Envelope bounds from Coulomb and oscillator tangents

(a) A particle in four dimensions has H = −∇² + V with V = 2r + √r (ħ²/2m = 1). E(n, ℓ) is the level with n radial nodes and angular momentum ℓ. Enclose E(0, 4), E(1, 5) and E(2, 1).
(b) As in (a), with V = 2r + 2√r.
(c) As in (a), with V = 2r + 8√r.

Bounds are rounded outwards (lower ones down, upper ones up). Percentage gaps come from the rounded numbers as printed.

(a) Here V′ = 2 + 1/(2√r), and
  (r²V′)′ = 3√r/4 + 4r ≥ 0
  (V′/r)′ = −3/(4r^(5/2)) − 2/r² ≤ 0
So V is convex in −1/r and concave in r². It lies above each tangent A − Z/r, with levels A − Z²/(2n + 2ℓ + 3)², and below each tangent B + ω²r², with levels B + ω(4n + 2ℓ + 4).

E(0, 4). The best Coulomb contact solves r³V′ = 121/2, near r = 2.98. At r = 49/16, Z = r²V′ = 343/16 and A = V + rV′ = 119/8, so E ≥ 119/8 − (343/176)² > 11.07. For the oscillator r³V′ = 72 near 3.16. At r = 49/16, ω² = V′/(2r) = 128/343 and B = V − rV′/2 = 35/8, so E ≤ 35/8 + 12√(128/343) = 35/8 + 96√14/49 < 11.71.

E(1, 5). The best Coulomb contact solves r³V′ = 225/2, near r = 3.68. At r = 225/64, Z = r²V′ = 57375/2048 and A = V + rV′ = 135/8, so E ≥ 135/8 − (3825/2048)² > 13.38. For the oscillator r³V′ = 162 near 4.16. At r = 4, ω² = V′/(2r) = 9/32 and B = V − rV′/2 = 11/2, so E ≤ 11/2 + 18√(9/32) = 11/2 + 27√2/4 < 15.05.

E(2, 1). The best Coulomb contact solves r³V′ = 81/2, near r = 2.60. At r = 25/9, Z = r²V′ = 2875/162 and A = V + rV′ = 245/18, so E ≥ 245/18 − (2875/1458)² > 9.72. For the oscillator r³V′ = 98 near 3.51. At r = 81/25, ω² = V′/(2r) = 1025/2916 and B = V − rV′/2 = 459/100, so E ≤ 459/100 + 14√(1025/2916) < 12.90.

The bounds, and their gap as a share of the state's kinetic energy, are
level | lower | upper | numerical (uncertified) | kinetic energy (uncertified) | gap
E(0, 4) | 11.07 | 11.71 | 11.533 | 3.55 | 18%
E(1, 5) | 13.38 | 15.05 | 14.619 | 4.54 | 37%
E(2, 1) | 9.72 | 12.90 | 12.173 | 3.76 | 85%

(b) Here V′ = 2 + 1/√r, and
  (r²V′)′ = 3√r/2 + 4r ≥ 0
  (V′/r)′ = −3/(2r^(5/2)) − 2/r² ≤ 0
So V is convex in −1/r and concave in r².

E(0, 4). The best Coulomb contact solves r³V′ = 121/2, near r = 2.86. At r = 25/9, Z = r²V′ = 1625/81 and A = V + rV′ = 145/9, so E ≥ 145/9 − (1625/891)² > 12.78. For the oscillator r³V′ = 72 near 3.04. At r = 49/16, ω² = V′/(2r) = 144/343 and B = V − rV′/2 = 91/16, so E ≤ 91/16 + 12√(144/343) = 91/16 + 144√7/49 < 13.47.

E(1, 5). The best Coulomb contact solves r³V′ = 225/2, near r = 3.54. At r = 121/36, Z = r²V′ = 9317/324 and A = V + rV′ = 341/18, so E ≥ 341/18 − (9317/4860)² > 15.26. For the oscillator r³V′ = 162 near 4.02. At r = 4, ω² = V′/(2r) = 5/16 and B = V − rV′/2 = 7, so E ≤ 7 + 18√(5/16) = 7 + 9√5/2 < 17.07.

E(2, 1). The best Coulomb contact solves r³V′ = 81/2, near r = 2.49. At r = 64/25, Z = r²V′ = 10752/625 and A = V + rV′ = 376/25, so E ≥ 376/25 − (3584/1875)² > 11.38. For the oscillator r³V′ = 98 near 3.38. At r = 49/16, ω² = V′/(2r) = 144/343 and B = V − rV′/2 = 91/16, so E ≤ 91/16 + 14√(144/343) = 91/16 + 24√7/7 < 14.76.

The bounds, and their gap as a share of the state's kinetic energy, are
level | lower | upper | numerical (uncertified) | kinetic energy (uncertified) | gap
E(0, 4) | 12.78 | 13.47 | 13.269 | 3.85 | 18%
E(1, 5) | 15.26 | 17.07 | 16.586 | 4.88 | 37%
E(2, 1) | 11.38 | 14.76 | 13.926 | 4.06 | 83%

(c) Here V′ = 2 + 4/√r, and
  (r²V′)′ = 6√r + 4r ≥ 0
  (V′/r)′ = −6/r^(5/2) − 2/r² ≤ 0
So V is convex in −1/r and concave in r².

E(0, 4). The best Coulomb contact solves r³V′ = 121/2, near r = 2.36. At r = 625/256, Z = r²V′ = 890625/32768 and A = V + rV′ = 1825/64, so E ≥ 1825/64 − (890625/360448)² > 22.41. For the oscillator r³V′ = 72 near 2.52. At r = 64/25, ω² = V′/(2r) = 225/256 and B = V − rV′/2 = 304/25, so E ≤ 304/25 + 12√(225/256) = 2341/100 = 23.41.

E(1, 5). The best Coulomb contact solves r³V′ = 225/2, near r = 2.96. At r = 49/16, Z = r²V′ = 5145/128 and A = V + rV′ = 133/4, so E ≥ 133/4 − (343/128)² > 26.06. For the oscillator r³V′ = 162 near 3.39. At r = 81/25, ω² = V′/(2r) = 475/729 and B = V − rV′/2 = 351/25, so E ≤ 351/25 + 18√(475/729) = 351/25 + 10√19/3 < 28.57.

E(2, 1). The best Coulomb contact solves r³V′ = 81/2, near r = 2.04. At r = 49/25, Z = r²V′ = 11662/625 and A = V + rV′ = 616/25, so E ≥ 616/25 − (11662/5625)² > 20.34. For the oscillator r³V′ = 98 near 2.82. At r = 25/9, ω² = V′/(2r) = 99/125 and B = V − rV′/2 = 115/9, so E ≤ 115/9 + 14√(99/125) = 115/9 + 42√55/25 < 25.24.

The bounds, and their gap as a share of the state's kinetic energy, are
level | lower | upper | numerical (uncertified) | kinetic energy (uncertified) | gap
E(0, 4) | 22.41 | 23.41 | 23.078 | 5.61 | 18%
E(1, 5) | 26.06 | 28.57 | 27.771 | 6.87 | 37%
E(2, 1) | 20.34 | 25.24 | 23.861 | 5.84 | 84%